A sum of squares for a multi-spin Ising model in a transverse field on a graph of six sites and eleven bonds

Each site has a spin ½ with Pauli matrices X, Y, Z, and a string is a product of these. Enclose the lowest eigenvalue E₀ of
  (a) H = Z₁Z₂Z₃ + Z₁Z₂Z₄ + Z₁Z₃Z₄Z₅ + Z₁Z₃Z₄Z₆ + Z₂Z₃Z₄Z₆ + Z₂Z₃Z₅ + Z₂Z₄Z₅ + Z₃Z₅Z₆ + Z₄Z₅Z₆ − X₁ − X₂ − X₃ − X₄ − X₅ − X₆
  (b) H = −Z₁Z₂Z₃ − Z₁Z₂Z₄ − Z₁Z₃Z₄Z₅ − Z₁Z₃Z₄Z₆ − Z₂Z₃Z₄Z₆ − Z₂Z₃Z₅ − Z₂Z₄Z₅ − Z₃Z₅Z₆ − Z₄Z₅Z₆ − X₁ − X₂ − X₃ − X₄ − X₅ − X₆

Bounds are rounded outwards (lower ones down, upper ones up). Unless stated otherwise, percentages come from the rounded numbers as printed.

(a) Giving each term its own lowest eigenvalue, E₀ ≥ −15. The aim is to write the energy as a constant plus squares A†A, whose means cannot be negative. H is unchanged by the site permutations (3 4) and (1 6)(2 5). Average the ground state over the group that these generate, and write ≃ between operators that then have equal means. Then H ≃ 4Z₁Z₂Z₃ + 2Z₁Z₃Z₄Z₅ + Z₁Z₃Z₄Z₆ + 2Z₂Z₃Z₅ − 2X₁ − 2X₂ − 2X₃. In A†A, two strings with real coefficients leave a cross term only if they commute, and a relative factor i reverses that. Take
  A₁ = 4 + 2Z₂Z₄Z₅ + 2Z₃Z₅Z₆ − 3X₅ − Z₁Z₄Z₅
    A₁² = 34 + 16Z₂Z₄Z₅ + 16Z₃Z₅Z₆ − 24X₅ − 8Z₁Z₄Z₅ + 8Z₂Z₃Z₄Z₆ − 4Z₁Z₂ − 4Z₁Z₃Z₄Z₆ ≃ 34 + 16Z₂Z₃Z₅ + 16Z₁Z₂Z₃ − 24X₂ − 8Z₁Z₃Z₅ + 8Z₁Z₃Z₄Z₅ − 4Z₁Z₂ − 4Z₁Z₃Z₄Z₆
  A₂ = 4 + 2Z₁Z₂Z₄ + Z₁Z₃Z₄Z₅ + Z₁Z₃Z₄Z₆ − 3X₄
    A₂² = 31 + 16Z₁Z₂Z₄ + 8Z₁Z₃Z₄Z₅ + 8Z₁Z₃Z₄Z₆ − 24X₄ + 4Z₂Z₃Z₅ + 4Z₂Z₃Z₆ + 2Z₅Z₆ ≃ 31 + 16Z₁Z₂Z₃ + 8Z₁Z₃Z₄Z₅ + 8Z₁Z₃Z₄Z₆ − 24X₃ + 4Z₂Z₃Z₅ + 4Z₁Z₃Z₅ + 2Z₁Z₂
  A₃ = 4 + 2Z₁Z₂Z₃ + Z₁Z₃Z₄Z₅ + Z₁Z₃Z₄Z₆ − 3X₁
    A₃² = 31 + 16Z₁Z₂Z₃ + 8Z₁Z₃Z₄Z₅ + 8Z₁Z₃Z₄Z₆ − 24X₁ + 4Z₂Z₄Z₅ + 4Z₂Z₄Z₆ + 2Z₅Z₆ ≃ 31 + 16Z₁Z₂Z₃ + 8Z₁Z₃Z₄Z₅ + 8Z₁Z₃Z₄Z₆ − 24X₁ + 4Z₂Z₃Z₅ + 4Z₁Z₃Z₅ + 2Z₁Z₂
Let W = A₁² + A₂² + A₃², and compare it with the energy term by term:
operator | coefficient in W | in 12H
Z₁Z₂Z₃ | 16 + 16 + 16 = 48 | 48
Z₁Z₃Z₄Z₅ | 8 + 8 + 8 = 24 | 24
Z₁Z₃Z₄Z₆ | −4 + 8 + 8 = 12 | 12
Z₂Z₃Z₅ | 16 + 4 + 4 = 24 | 24
X₁ | −24 | −24
X₂ | −24 | −24
X₃ | −24 | −24
Z₁Z₃Z₅ | −8 + 4 + 4 = 0 | 0
Z₁Z₂ | −4 + 2 + 2 = 0 | 0
1 | 34 + 31 + 31 = 96 | 0
So 12H ≃ W − 96. As ⟨W⟩ ≥ 0, E₀ ≥ −8.

For an upper bound, start from the state with X₁ = X₂ = X₃ = X₄ = X₅ = X₆ = 1. With c = cos θ and s = sin θ, U = exp(iθG/2) has U†PU = cP + i·sPG if P anticommutes with G. Apply U in turn for
  G = Z₁Z₂Y₃, c₁ = 24/25, s₁ = −7/25
  G = Z₁Z₂Y₄, c₂ = 24/25, s₂ = −7/25
  G = Z₄Y₅Z₆, c₃ = 12/13, s₃ = −5/13
  G = Y₃Z₅Z₆, c₄ = 24/25, s₄ = −7/25
Only products of the fixed strings have nonzero means in the starting state, so ⟨Z₁Z₂Z₃⟩ = s₁c₄ + c₁s₂s₃s₄ = −12096/40625, ⟨Z₁Z₂Z₄⟩ = s₂ = −7/25, ⟨Z₁Z₃Z₄Z₅⟩ = ⟨Z₁Z₃Z₄Z₆⟩ = ⟨Z₂Z₃Z₄Z₆⟩ = ⟨Z₂Z₃Z₅⟩ = ⟨Z₂Z₄Z₅⟩ = 0, ⟨Z₃Z₅Z₆⟩ = s₁s₂s₃c₄ + c₁s₄ = −12096/40625, ⟨Z₄Z₅Z₆⟩ = s₃ = −5/13, ⟨X₁⟩ = ⟨X₂⟩ = c₁c₂ = 576/625, ⟨X₃⟩ = c₁c₄ − s₁s₂s₃s₄ = 37097/40625, ⟨X₄⟩ = c₂c₃ = 288/325, ⟨X₅⟩ = ⟨X₆⟩ = c₃c₄ = 288/325. This gives ⟨H⟩ = −12096/40625 − 7/25 − 12096/40625 − 5/13 − 576/625 − 576/625 − 37097/40625 − 288/325 − 288/325 − 288/325 ≤ −6.6749.

Hence −8 ≤ E₀ ≤ −6.6749, a gap of 20% of the trial energy's depth below the spectrum's mean (at 0). Numerically (uncertified) E₀ ≈ −7.2243, so the lower bound has 59% of the slack. Of the unrounded lower bound's slack in the ground state, in shares rounded to add up, the squares in turn hold 42%, 35%, 23%.

(b) Term by term, E₀ ≥ −15. Average as before. Then H ≃ −4Z₁Z₂Z₃ − 2Z₁Z₃Z₄Z₅ − Z₁Z₃Z₄Z₆ − 2Z₂Z₃Z₅ − 2X₁ − 2X₂ − 2X₃. Take
  A₁ = 6 − 2Z₁Z₂Z₃ − 2Z₂Z₃Z₅ − 6X₃ − 2iY₃Z₅Z₆ − iZ₁Y₃Z₄Z₆ − 2iZ₂Y₃Z₄Z₆
    A₁†A₁ = 89 − 24Z₁Z₂Z₃ − 24Z₂Z₃Z₅ − 72X₃ + 8Z₁Z₅ + 8Z₁Z₂X₃Z₅Z₆ + 4Z₂X₃Z₄Z₆ + 8Z₁X₃Z₄Z₆ + 8Z₂X₃Z₆ + 4Z₁Z₂X₃Z₄Z₅Z₆ + 8X₃Z₄Z₅Z₆ − 24Z₃Z₅Z₆ − 12Z₁Z₃Z₄Z₆ − 24Z₂Z₃Z₄Z₆ + 4Z₁Z₄Z₅ + 8Z₂Z₄Z₅ + 4Z₁Z₂ ≃ 89 − 48Z₁Z₂Z₃ − 16Z₂Z₃Z₅ − 72X₃ + 8Z₁Z₅ + 8Z₁Z₂X₃Z₅Z₆ + 4Z₁Z₃X₄Z₅ + 8Z₁Z₃X₄Z₆ + 8Z₁X₃Z₅ + 4Z₁Z₂Z₃X₄Z₅Z₆ + 8Z₁Z₂Z₃X₄ − 12Z₁Z₃Z₄Z₆ − 24Z₁Z₃Z₄Z₅ + 4Z₁Z₃Z₅ + 4Z₁Z₂
  A₂ = 6 − 2Z₁Z₂Z₄ − 2Z₁Z₃Z₄Z₅ − Z₁Z₃Z₄Z₆ − 3X₁ + iZ₂Y₄Z₅ + iY₄Z₅Z₆ − Z₁Z₅
    A₂†A₂ = 57 − 24Z₁Z₂Z₄ − 24Z₁Z₃Z₄Z₅ − 12Z₁Z₃Z₄Z₆ − 36X₁ − 12Z₁Z₅ + 8Z₂Z₃Z₅ + 4Z₂Z₃Z₆ − 4Z₁X₄Z₅ − 4Z₁Z₂X₄Z₅Z₆ + 4Z₂Z₄Z₅ + 4Z₅Z₆ − 4Z₁Z₂Z₃X₄ − 4Z₁Z₃X₄Z₆ + 4Z₃Z₄ − 2Z₁Z₂Z₃X₄Z₅Z₆ − 2Z₁Z₃X₄Z₅ + 2Z₃Z₄Z₅Z₆ + 2Z₂Z₆ ≃ 57 − 24Z₁Z₂Z₃ − 24Z₁Z₃Z₄Z₅ − 12Z₁Z₃Z₄Z₆ − 36X₁ − 10Z₁Z₅ + 12Z₂Z₃Z₅ + 4Z₁Z₃Z₅ − 4Z₁X₃Z₅ − 4Z₁Z₂X₃Z₅Z₆ + 4Z₁Z₂ − 4Z₁Z₂Z₃X₄ − 4Z₁Z₃X₄Z₆ + 4Z₃Z₄ − 2Z₁Z₂Z₃X₄Z₅Z₆ − 2Z₁Z₃X₄Z₅ + 2Z₁Z₂Z₃Z₄
  A₃ = 3 − 6X₅ − 3iZ₂Z₄Y₅ − 2iZ₄Y₅Z₆
    A₃†A₃ = 58 − 36X₅ − 36Z₂Z₄Z₅ − 24Z₄Z₅Z₆ + 12Z₂Z₆ ≃ 58 − 36X₂ − 36Z₂Z₃Z₅ − 24Z₁Z₂Z₃ + 12Z₁Z₅
Let W = A₁†A₁ + 2A₂†A₂ + 2A₃†A₃:
operator | in W | in 36H
Z₁Z₂Z₃ | −48 + 2·(−24) + 2·(−24) = −144 | −144
Z₁Z₃Z₄Z₅ | −24 + 2·(−24) = −72 | −72
Z₁Z₃Z₄Z₆ | −12 + 2·(−12) = −36 | −36
Z₂Z₃Z₅ | −16 + 2·12 + 2·(−36) = −64 | −72
X₁ | 2·(−36) = −72 | −72
X₂ | 2·(−36) = −72 | −72
X₃ | −72 | −72
Z₁Z₅ | 8 + 2·(−10) + 2·12 = 12 | 0
Z₁Z₂X₃Z₅Z₆ | 8 + 2·(−4) = 0 | 0
Z₁Z₃X₄Z₅ | 4 + 2·(−2) = 0 | 0
Z₁Z₃X₄Z₆ | 8 + 2·(−4) = 0 | 0
Z₁X₃Z₅ | 8 + 2·(−4) = 0 | 0
Z₁Z₂Z₃X₄Z₅Z₆ | 4 + 2·(−2) = 0 | 0
Z₁Z₂Z₃X₄ | 8 + 2·(−4) = 0 | 0
Z₁Z₃Z₅ | 4 + 2·4 = 12 | 0
Z₁Z₂ | 4 + 2·4 = 12 | 0
Z₃Z₄ | 2·4 = 8 | 0
Z₁Z₂Z₃Z₄ | 2·2 = 4 | 0
1 | 89 + 2·57 + 2·58 = 319 | 0
So 36H ≃ W − 319 − 8Z₂Z₃Z₅ − 12Z₁Z₅ − 12Z₁Z₃Z₅ − 12Z₁Z₂ − 8Z₃Z₄ − 4Z₁Z₂Z₃Z₄. As ⟨W⟩ ≥ 0 and no string's mean exceeds 1 in size, E₀ ≥ (−319 − 8 − 12 − 12 − 12 − 8 − 4)/36 = −125/12 ≥ −10.4167.

For an upper bound, take these blocks side by side (unnormalized, with Z = 1 on ↑):
  |↑↑⟩ + 7|↓↑⟩ + |↓↓⟩ on sites 1 and 4, with ⟨X₁⟩ = ⟨X₄⟩ = 14/51, ⟨Z₁⟩ = −49/51, ⟨Z₄⟩ = 49/51, ⟨Z₁Z₄⟩ = −47/51
  |↑↑⟩ + 7|↓↑⟩ + |↓↓⟩ on sites 2 and 3, with ⟨X₂⟩ = ⟨X₃⟩ = 14/51, ⟨Z₂⟩ = −49/51, ⟨Z₃⟩ = 49/51, ⟨Z₂Z₃⟩ = −47/51
  |↑↓⟩ + |↓↑⟩ + 7|↓↓⟩ on sites 5 and 6, with ⟨X₅⟩ = ⟨X₆⟩ = 14/51, ⟨Z₅⟩ = ⟨Z₆⟩ = −49/51, ⟨Z₅Z₆⟩ = 47/51
A term's mean is the product of its parts' means in the blocks. This gives ⟨H⟩ = −(−49/51)·(−47/51) − (−47/51)·(−49/51) − (−47/51)·(49/51)·(−49/51) − (−47/51)·(49/51)·(−49/51) − (−47/51)·(49/51)·(−49/51) − (−47/51)·(−49/51) − (−49/51)·(49/51)·(−49/51) − (49/51)·(47/51) − (49/51)·(47/51) − 14/51 − 14/51 − 14/51 − 14/51 − 14/51 − 14/51 ≤ −9.5132.

Hence −10.4167 ≤ E₀ ≤ −9.5132, a gap of 9.5% of the trial energy's depth below the spectrum's mean (at 0). Numerically E₀ ≈ −9.6792, so the lower bound has 82% of the slack. The squares hold 17%, 29%, 37%, and the leftover terms 17%.